Critical couplings of the tail 1/r⁵ − 1/r¹⁰ outside a hard core, from Birman–Schwinger traces

In the continuum in three dimensions, H = −∇² − g v(r) (ħ = 1, mass ½), with v(r) = 1/r⁵ − 1/r¹⁰ outside a hard core at r = 1, where the wavefunction vanishes. Bound states with ℓ = 0 appear at couplings g₁ < g₂ < …. Bound the first two from the sums Tₙ = Σⱼ gⱼ⁻ⁿ, then repeat for ℓ = 1 and for ℓ = 2.

Bounds are rounded outwards (lower ones down, upper ones up). Percentages come from the printed numbers.

At zero energy the decaying radial function is f/r, with f″ = −g v f and f(∞) = 1. It fits the core when the Jost function D(g) = f(1) vanishes. In f = Σ(−g)ⁿfₙ, with f₀ = 1, the step from v fₙ to fₙ₊₁ turns r^(−p) into r^(2−p)/((p − 2)(p − 1)). With D = Σ(−g)ⁿdₙ:

v f₀ = 1/r⁵ − 1/r¹⁰
f₁ = 1/(12r³) − 1/(72r⁸)
d₁ = 1/12 − 1/72 = 5/72 ≈ 0.06944444
v f₁ = 1/(12r⁸) − 7/(72r¹³) + 1/(72r¹⁸)
f₂ = 1/(504r⁶) − 7/(9504r¹¹) + 1/(19584r¹⁶)
d₂ = 1/504 − 7/9504 + 1/19584 = 5875/4523904 ≈ 0.001298657
d₃ ≈ 0.00001107785, d₄ ≈ 5.386235×10⁻⁸, d₅ ≈ 1.689571×10⁻¹⁰, d₆ ≈ 3.700329×10⁻¹³

Decimals are shown rounded, and later steps use unrounded values. D is the determinant Π(1 − g/gⱼ) of a positive kernel, so T₁ = d₁, T₂ = d₁T₁ − 2d₂, and so on by Newton's identities:

T₂ = 25/5184 − 5875/2261952 = 3775/1696464 ≈ 0.002225217
T₃ = 18875/122145408 − 29375/325721088 + 3999187/120335846400 ≈ 0.00009757796
T₄ ≈ 6.776247×10⁻⁶ − 2.889793×10⁻⁶ + 7.692951×10⁻⁷ − 2.154494×10⁻⁷ ≈ 4.440300×10⁻⁶
T₅ ≈ 2.033888×10⁻⁷, T₆ ≈ 9.328406×10⁻⁹

Positivity means Tₙ^(−1/n) < g₁ < Tₙ₋₁/Tₙ. By Bonferroni's inequalities, the first zero of D cut off at order n is a lower bound for odd n and an upper one for even n. A validated node count gives 21.7957571 < g₁ < 21.7957572, and brackets give each printed bound's relative error, from the middle of that interval.

n | Tₙ^(−1/n) | Tₙ₋₁/Tₙ | zero at order n
1 | 14.4 (34%) | none | 14.4 (34%)
2 | 21.19 (2.8%) | 31.3 (44%) | none
3 | 21.721 (0.34%) | 22.9 (5.1%) | 21.40 (1.8%)
4 | 21.784 (0.054%) | 21.98 (0.85%) | 21.826 (0.14%)
5 | 21.7938 (0.0090%) | 21.832 (0.17%) | 21.7943 (0.0067%)
6 | 21.79542 (0.0015%) | 21.8032 (0.034%) | 21.795809 (0.00024%)

Four traces also define a 2×2 Ritz problem, (T₁ − gT₂)(T₃ − gT₄) = (T₂ − gT₃)², or g² − 253.9800g + 5080.206 = 0. Its roots G₁ ≈ 21.8888 and G₂ ≈ 232.09 give g₁ ≤ 21.889, 2.0 times closer than T₃/T₄, and g₂ ≤ 233. Taking G₂⁻⁴ ≈ 3.45×10⁻¹⁰ out of T₄ raises that trace's bound from 21.78446 to g₁ ≥ 21.78488, which removes 3.7% of its error. Taking G₁⁻² ≈ 0.0020872 out of T₂ gives g₂ ≥ 85, which is 17% below the node count's g₂ ≈ 103.00.

For ℓ = 1, the divisor is (p − 2)(p + 1):
v f₀ = 1/r⁵ − 1/r¹⁰
f₁ = 1/(18r³) − 1/(88r⁸)
d₁ = 1/18 − 1/88 = 35/792 ≈ 0.04419192
v f₁ = 1/(18r⁸) − 53/(792r¹³) + 1/(88r¹⁸)
f₂ = 1/(972r⁶) − 53/(121968r¹¹) + 1/(26752r¹⁶)
d₂ = 1/972 − 53/121968 + 1/26752 = 316175/500556672 ≈ 0.0006316468
d₃ ≈ 4.448782×10⁻⁶, d₄ ≈ 1.863898×10⁻⁸
T₂ = 1225/627264 − 316175/250278336 = 21575/31284792 ≈ 0.0006896322
T₃ = 107875/3539650752 − 1580875/56634412032 + 11963034625/896352839230464 ≈ 0.00001590883
T₄ ≈ 7.0304188×10⁻⁷ − 4.3560395×10⁻⁷ + 1.9660021×10⁻⁷ − 7.455591×10⁻⁸ ≈ 3.894822×10⁻⁷
Then g² − 402.4064g + 14666.10 = 0, so 40.030 ≤ g₁ ≤ 40.53 and, from T₂, 111 ≤ g₂ ≤ 362.

For ℓ = 2, the divisor is (p − 2)(p + 3):
v f₀ = 1/r⁵ − 1/r¹⁰
f₁ = 1/(24r³) − 1/(104r⁸)
d₁ = 1/24 − 1/104 = 5/156 ≈ 0.03205128
v f₁ = 1/(24r⁸) − 2/(39r¹³) + 1/(104r¹⁸)
f₂ = 1/(1584r⁶) − 1/(3432r¹¹) + 1/(34944r¹⁶)
d₂ = 1/1584 − 1/3432 + 1/34944 = 425/1153152 ≈ 0.0003685551
v f₂ = 1/(1584r¹¹) − 19/(20592r¹⁶) + 41/(128128r²¹) − 1/(34944r²⁶)
f₃ = 1/(199584r⁹) − 1/(288288r¹⁴) + 41/(58426368r¹⁹) − 1/(24321024r²⁴)
d₃ = 1/199584 − 1/288288 + 41/58426368 − 1/24321024 = 3875/1759532544 ≈ 2.202289×10⁻⁶
d₄ ≈ 8.085270×10⁻⁹
T₂ = 25/24336 − 425/576576 = 725/2498496 ≈ 0.0002901746
T₃ = 3625/389765376 − 2125/179891712 + 3875/586510848 = 41875/10226701056 ≈ 4.094673×10⁻⁶
T₄ ≈ 1.3123953×10⁻⁷ − 1.0694530×10⁻⁷ + 7.058620×10⁻⁸ − 3.234108×10⁻⁸ ≈ 6.253935×10⁻⁸
Then g² − 591.1000g + 34061.55 = 0, so 63.23 ≤ g₁ ≤ 64.8 and, from T₂, 139 ≤ g₂ ≤ 527.

In these two cases node counts give g₁ ≈ 40.097 and 63.467, and g₂ ≈ 141.74 and 185.56, so g₂/g₁ goes from 4.73 to 3.53 and 2.92. Bargmann's 1/T₁ now falls short of g₁ by 44% and 51%, and T₂^(−1/2) by 5.0% and 7.5%. Since 64.8 < 85, the first ℓ = 2 level binds before the second ℓ = 0 level.